Certified correlations of the spin-½ Heisenberg two-sublattice chain with a staggered field along z and off-diagonal exchange

Each cell n ∈ ℤ has spins aₙ and bₙ of length ½ (ħ = 1), and

H = Σₙ [−aₙ·bₙ − bₙ·aₙ₊₁ + 0.1 aᶻₙ − 0.1 bᶻₙ + aᶻₙbˣₙ + aˣₙbᶻₙ + bᶻₙaˣₙ₊₁ + bˣₙaᶻₙ₊₁].

Bound the mean of O = aˣₙbˣₙ, averaged over n, in every ground state, and then other correlations.

Bounds are rounded outwards (lower ones down, upper ones up). Widths come from the printed bounds.

The spectrum of O runs from −0.25 to 0.25. A matrix-product state of bond dimension χ = 32 has energy at most U = −1.0652 per cell. A ground state of H is a trial state for H + tΣₙO, so if that operator's energy is at least L(t), then t⟨O⟩ ≥ L(t) − U.

For t = 1, that operator is the sum of the translates of

K = −a₁·b₁ − b₁·a₂ + 0.12 aᶻ₁ − 0.02 aᶻ₂ − 0.1 bᶻ₁ + aᶻ₁bˣ₁ + aˣ₁bᶻ₁ + bᶻ₁aˣ₂ + bˣ₁aᶻ₂ + aˣ₁bˣ₁.

The lowest of the 8 levels of K is −1.1210. So ⟨O⟩ ≥ (−1.121 + 1.0652)/1 ≥ −0.056.

For t = −2, take

K = −a₁·b₁ − b₁·a₂ + 0.05 aᶻ₁ + 0.05 aᶻ₂ − 0.1 bᶻ₁ + aᶻ₁bˣ₁ + aˣ₁bᶻ₁ + bᶻ₁aˣ₂ + bˣ₁aᶻ₂ − 2 aˣ₁bˣ₁.

The lowest of the 8 levels of K is −1.3911. So ⟨O⟩ ≤ (−1.392 + 1.0652)/(−2) ≤ 0.164.

Averaged over translations, any state's density matrix on the consecutive sites a₁, b₁, a₂, b₂, a₃, b₃, a₄ (written a₁…a₄) has equal marginals on its first and last five spins. Minimizing the energy over all such matrices, at round values of t picked with hindsight from the optimization below, gives:

t | L(t) | ⟨O⟩
−1 | −1.179 | ≤ 0.114
−0.5 | −1.118 | ≤ 0.106
−0.2 | −1.0874 | ≤ 0.111
0.2 | −1.0549 | ≥ 0.051
0.5 | −1.038 | ≥ 0.054
1 | −1.024 | ≥ 0.041

With t optimized for each side, and shown rounded, the interval closes as follows. Each row rests on separate certificates, which are not printed. Widths are fractions of the operator's spectral range.

best cluster tried of each length, by L(0) | L(0) | best t (lower, upper) | ⟨O⟩ | width | time
a₁b₁a₂ | −1.134 | 1.113, −1.4 | −0.044 to 0.155 | 40% | 0.03 s
a₁…b₂ | −1.121 | 1.21, −1.5 | −0.025 to 0.140 | 33% | 0.04 s
a₁…a₃ | −1.080 | 0.59, −0.73 | 0.029 to 0.118 | 18% | 0.06 s
a₁…b₃ | −1.080 | 0.627, −0.73 | 0.032 to 0.117 | 17% | 0.1 s
a₁…a₄ | −1.0700 | 0.37, −0.41 | 0.056 to 0.105 | 9.8% | 0.8 s

Without any U, a₁…a₄ allows −0.25 to 0.25; with U = −1.001 (χ = 1), −0.021 to 0.165; with U = −1.0641 (χ = 2), 0.054 to 0.108.

The same method bounds other means. The last two columns, from the density matrix that gives L(0) and from the trial state, are uncertified.

operator | spectral range | proved on a₁…a₄ | width | at L(0) | trial state
aₙ·bₙ | 1 | 0.218 to 0.246 | 2.8% | 0.235 | 0.237
aᶻₙ | 1 | −0.355 to 0.323 | 68% | −0.021 | 0.311
bᶻₙ | 1 | −0.323 to 0.355 | 68% | 0.020 | 0.345
aᶻₙbˣₙ + aˣₙbᶻₙ | 1 | −0.331 to −0.264 | 6.7% | −0.298 | −0.294
aˣₙbˣₙ | 0.5 | 0.056 to 0.105 | 9.8% | 0.081 | 0.086
aᶻₙbᶻₙ | 0.5 | 0.055 to 0.104 | 9.8% | 0.080 | 0.085
aʸₙbʸₙ | 0.5 | 0.045 to 0.103 | 12% | 0.073 | 0.065
aˣₙaˣₙ₊₁ | 0.5 | 0.078 to 0.136 | 12% | 0.107 | 0.119
aᶻₙaᶻₙ₊₁ | 0.5 | 0.076 to 0.135 | 12% | 0.106 | 0.098

The signs of ⟨aᶻₙ⟩ and ⟨bᶻₙ⟩ stay open.